Ten s and d bosons between the U(5), O(6) and SU(3) limits: the lowest L = 8 level

In the interacting boson model of a nucleus, ten bosons occupy one s and five d states. With n_d the number of d bosons, d̃_m = (−1)^m d_(−m) and T_k = [d† × d̃] coupled to rank k,
H = 50 n_d − Q·Q + n_d², Q = d†s + s†d̃ − 0.6 (√7/2) T₂,
in units of the quadrupole strength. Bound E, the lowest energy with angular momentum L = 8.

After allowing for any numerical error, bounds are rounded outwards (lower ones down, upper ones up), and gaps come from the printed numbers. In the pair matrices, diagonal elements are rounded down, and the others away from zero.

Q = 0.4 Q′ + 0.6 Q″ mixes generators of O(6) and SU(3), so Q·Q = 0.4 Q′·Q′ + 0.6 Q″·Q″ − 0.42 T₂·T₂. In the labels σ of O(6) and τ of O(5), Q′·Q′ = σ(σ + 4) − τ(τ + 3), while Q″·Q″ = C/2 − 3L(L + 1)/8 with the SU(3) Casimir C = λ² + μ² + λμ + 3λ + 3μ, and T₂·T₂ = [4n_d(n_d + 5) − 4τ(τ + 3) + L(L + 1)]/14. So at L = 8, H = f − 0.4 σ(σ + 4) − 0.3 C, with f = 50.6 n_d + 1.12 n_d² + 0.28 τ(τ + 3) + 18.36, and E is at least the sum of the parts' minima. This L allows τ = 4, 5, 6, 7, 8, … with n_d = τ, τ + 2, …, and f is least at n_d = 4, τ = 4. With σ ≤ 10 and C ≤ 20·23 (at λ = 20, μ = 0), E ≥ 246.52 − 56 − 138 ≥ 52.52. The first two parts both conserve τ, and together are tridiagonal in n_d, since σ(σ + 4) = 10·14 − P†P with P = d̃·d̃ − s². At τ = 4 the diagonal is (202.52, 329.32, 471.48, 629) and the off-diagonal −0.4·(√780, √720, √204), with no eigenvalue below 201.54. Next, τ = 5 has none below 261.84, τ = 6 none below 325.74 and τ = 7 none below 393.19, nor do the remaining τ. So E ≥ 201.54 − 138 ≥ 63.54.

H is also a sum over 45 pairs, once one-body terms are shared among 9 partners. On the pair states (s², d²) of spin 0, (sd, d²) of spin 2 and d² of spin 4, the pair Hamiltonian, rounded so that its lowest eigenvalues can only fall, is [−1.1112, −4.4722; −4.4722, 11.7111], [2.93, 2.245; 2.245, 13.2411] and 12.6111, with lowest eigenvalues ≥ −2.517, 2.4624 and 12.6111. So E ≥ 45·(−2.517) ≥ −113.27. Fixing ⟨L·L⟩ = 72 gives 30.94. That optimum is no state, since its unrounded moments give ⟨|d†s − s†d̃|²⟩ ≈ −5.9.

Squares of one-body operators can't be negative, so they can be subtracted from H first, as can any multiple of L·L − 72, which vanishes in this sector. The best choice, rounded, is O₁†·O₁ + 1.44 (L·L − 72), with O₁ = −0.4 d†s + 1.6 s†d̃. The pair matrices become [1.0151, −1.61; −1.61, 28.8062], [1.1806, 2.245; 2.245, 21.6962] and 0.9062, with lowest eigenvalues ≥ 0.9221, 0.9378 and 0.9062. So E ≥ 45·0.9062 ≥ 40.77. Unrounded, the bound is 41.40. Reoptimized, it falls to 30.94 without the squares of rank 2, while any other one kind can be left out to these digits.

The lowest L = 8 states of the three symmetry limits, and diagonalization (86 states), give upper bounds. The relaxations' moments are uncertified.
source | bound on E | ⟨n_d⟩ | ⟨n_d²⟩ | ⟨Q·Q⟩
U(5) vibrator | ≤ 129.33 | 4.00 | 16.00 | 86.68
O(6) γ-soft rotor | ≤ 178.13 | 5.36 | 30.45 | 120.51
SU(3) rotor | ≤ 246.03 | 6.95 | 50.08 | 151.42
diagonalization | ≤ 116.26 | 4.22 | 18.16 | 113.02
with squares (30 ms) | ≥ 41.40 | 1.83 | 17.78 | 68.00
pairs and L·L (20 ms) | ≥ 30.94 | 2.09 | 20.92 | 94.60
So 63.54 ≤ E ≤ 116.26, with the lower bound from the tridiagonal matrices. Relative to the quadrupole energy 113.02, the gaps are 56% for the separate Casimirs, 47% for the tridiagonal bound, 75% for pairs with ⟨L·L⟩ fixed and 66% with squares. Those last two fix only the mean of L·L, and mixing 6/35 of the true L = 20 level into the L = 0 one meets that at the energy (6/35)·567.50 + (29/35)·(−61.56) ≈ 46.28, which no positivity condition could exclude.

Two lower bounds and the upper bound, for even L up to 8:
L | tridiagonal | with squares | E ≤
0 | −159.50 | −61.87 | −61.56
2 | −112.38 | −53.33 | −26.78
4 | −59.47 | −33.29 | 14.43
6 | −0.81 | −1.71 | 62.16
8 | 63.54 | 41.40 | 116.26
E(2) − E(0) lies between 8.23 and 35.09, and the ratio [E(4) − E(0)]/[E(2) − E(0)] between 0.81 and 9.24.